Seven quantum particles joined as a network of 14 bonds: bounds from springs

Seven distinguishable particles of mass 1 move in the three-dimensional continuum at zero total momentum. They are bonded along 15, 16, 17, 23, 24, 26, 27, 34, 36, 37, 45, 47, 56, 57, and H = Σpᵢ²/2mᵢ + Σ_bonds v(r), with ħ = 1. Bound the ground-state energy E for v = −1/r and v = r⁴.

Bounds are rounded outwards (lower ones down, upper ones up), and the constants in their formulas in the safe direction. Percentages come from the printed numbers.

If the kinetic energy is at least Σap², with each p conjugate to its bond, then E is at least the sum of the lowest levels e(a) of ap² + v. The naive split divides each particle's 1/2m equally among its bonds. Any springs kr²/2 on the bonds give a split that wastes nothing: if their ground state has ⟨r²⟩ = (3/2)D on a bond, then a = kD²/2 and p = Σₗ⟨rₗ·r⟩pₗ/⟨r²⟩ (optimized Hall–Post). In the tables D, a and e are rounded down in turn, and sums count each bond of a row. For k = 1 the normal modes' z = ω² solve (z − 5)(z⁵ − 23z⁴ + 206z³ − 896z² + 1887z − 1533) = 0, and are 2.42, 3.71, 4.48, 5, 5.67, 6.72, so Σω = ΣD ≈ 12.81.
bonds | naive a | D | a
15 | 1/6 + 1/8 = 7/24 | 0.95870 | 0.45955
16 | 1/6 + 1/8 = 7/24 | 0.97621 | 0.47649
17 | 1/6 + 1/10 = 4/15 | 0.95114 | 0.45233
23 | 1/8 + 1/8 = 1/4 | 0.89442 | 0.39999
24, 34 | 1/8 + 1/8 = 1/4 | 0.90865 | 0.41282
26, 36 | 1/8 + 1/8 = 1/4 | 0.92892 | 0.43144
27, 37 | 1/8 + 1/10 = 9/40 | 0.87764 | 0.38512
45 | 1/8 + 1/8 = 1/4 | 0.93363 | 0.43583
47 | 1/8 + 1/10 = 9/40 | 0.86483 | 0.37396
56 | 1/8 + 1/8 = 1/4 | 0.92217 | 0.42519
57 | 1/8 + 1/10 = 9/40 | 0.87640 | 0.38403

For v = −1/r, scaling gives e(a) = −0.25/a. The best springs obey k ∝ 1/D^(3/2), solved by iteration (0.06 s) and rounded.
bond | naive e | e at k = 1 | tuned k | D | a | e
15 | −0.8572 | −0.5441 | 0.74 | 1.09424 | 0.44302 | −0.5644
16 | −0.8572 | −0.5247 | 0.7 | 1.12824 | 0.44552 | −0.5612
17 | −0.9375 | −0.5527 | 0.76 | 1.06959 | 0.43472 | −0.5751
23 | −1.0000 | −0.6251 | 0.93 | 0.93556 | 0.40700 | −0.6143
24 (×2) | −1.0000 | −0.6056 | 0.91 | 0.95042 | 0.41100 | −0.6083
26 (×2) | −1.0000 | −0.5795 | 0.83 | 1.00977 | 0.42314 | −0.5909
27 (×2) | −1.1112 | −0.6492 | 0.97 | 0.90972 | 0.40138 | −0.6229
45 | −1.0000 | −0.5737 | 0.84 | 1.00192 | 0.42161 | −0.5930
47 | −1.1112 | −0.6686 | 1 | 0.89268 | 0.39843 | −0.6275
56 | −1.0000 | −0.5880 | 0.82 | 1.02166 | 0.42795 | −0.5842
57 | −1.1112 | −0.6510 | 0.93 | 0.93434 | 0.40594 | −0.6159
Summing over bonds gives E ≥ −14.0967 (naive), −8.3965 (k = 1) and −8.3798 (tuned k). Parabolas α + 0.174 kr²/2 that touch v lie above it, so envelope theory gives Σα + (3/2)Σω ≤ −11.1662 + 17.8416 × √0.174, and E ≤ −3.7238. A Gaussian with variances sD has ⟨H⟩ ≤ 4.4604/s − 11.264/√s, so E ≤ −7.1113 at s = 0.627. Write it as exp(−ρ²/4s). Any function of this hyperradius ρ sees at most −0.99120∇² − 45.765/ρ in 18 dimensions, the operator that reproduces those terms, so E ≤ −7.3115.
Thus −8.3798 ≤ E ≤ −7.3115. Relative to the best upper bound, the three splits fall short by 93%, 15% and 15%, and the envelope misses by 49%. Tuning the springs closes 2% of the gap left at k = 1.

For v = r⁴, scaling gives e(a) ≥ 3.79967 a^(2/3). The best springs obey k ∝ D, solved by iteration (0.07 s) and rounded.
bond | naive e | e at k = 1 | tuned k | D | a | e
15 | 1.671 | 2.26273 | 0.99 | 0.96904 | 0.46482 | 2.28000
16 | 1.671 | 2.31800 | 1 | 0.98390 | 0.48402 | 2.34236
17 | 1.574 | 2.23897 | 0.98 | 0.96625 | 0.45748 | 2.25593
23 | 1.507 | 2.06274 | 0.94 | 0.92155 | 0.39914 | 2.05982
24 (×2) | 1.507 | 2.10662 | 0.95 | 0.93506 | 0.41531 | 2.11508
26 (×2) | 1.507 | 2.16949 | 0.96 | 0.94986 | 0.43307 | 2.17496
27 (×2) | 1.405 | 2.01129 | 0.92 | 0.90874 | 0.37987 | 1.99297
45 | 1.507 | 2.18419 | 0.97 | 0.95547 | 0.44276 | 2.20728
47 | 1.405 | 1.97225 | 0.91 | 0.89602 | 0.36529 | 1.94165
56 | 1.507 | 2.14849 | 0.96 | 0.93920 | 0.42340 | 2.14246
57 | 1.405 | 2.00750 | 0.92 | 0.90280 | 0.37492 | 1.97562
Summing over bonds gives E ≥ 21.085 (naive), 29.76967 (k = 1) and 29.77114 (tuned k). Parabolas α + 3.27 kr²/2 that touch v lie below it, so envelope theory gives Σα + (3/2)Σω ≥ −8.489 + 18.754 × √3.27, and E ≥ 25.424. A Gaussian with variances sD has ⟨H⟩ ≤ 4.6888/s + 184.62 s², so E ≤ 30.147 at s = 0.233. Functions of its hyperradius see at most −1.0420∇² + 0.51284 ρ⁴ in 18 dimensions, so E ≤ 30.049.
Thus 29.77114 ≤ E ≤ 30.049. Relative to the best upper bound, the three splits fall short by 30%, 0.93% and 0.92%, and the envelope misses by 15%. Tuning the springs closes under 1% of the gap left at k = 1.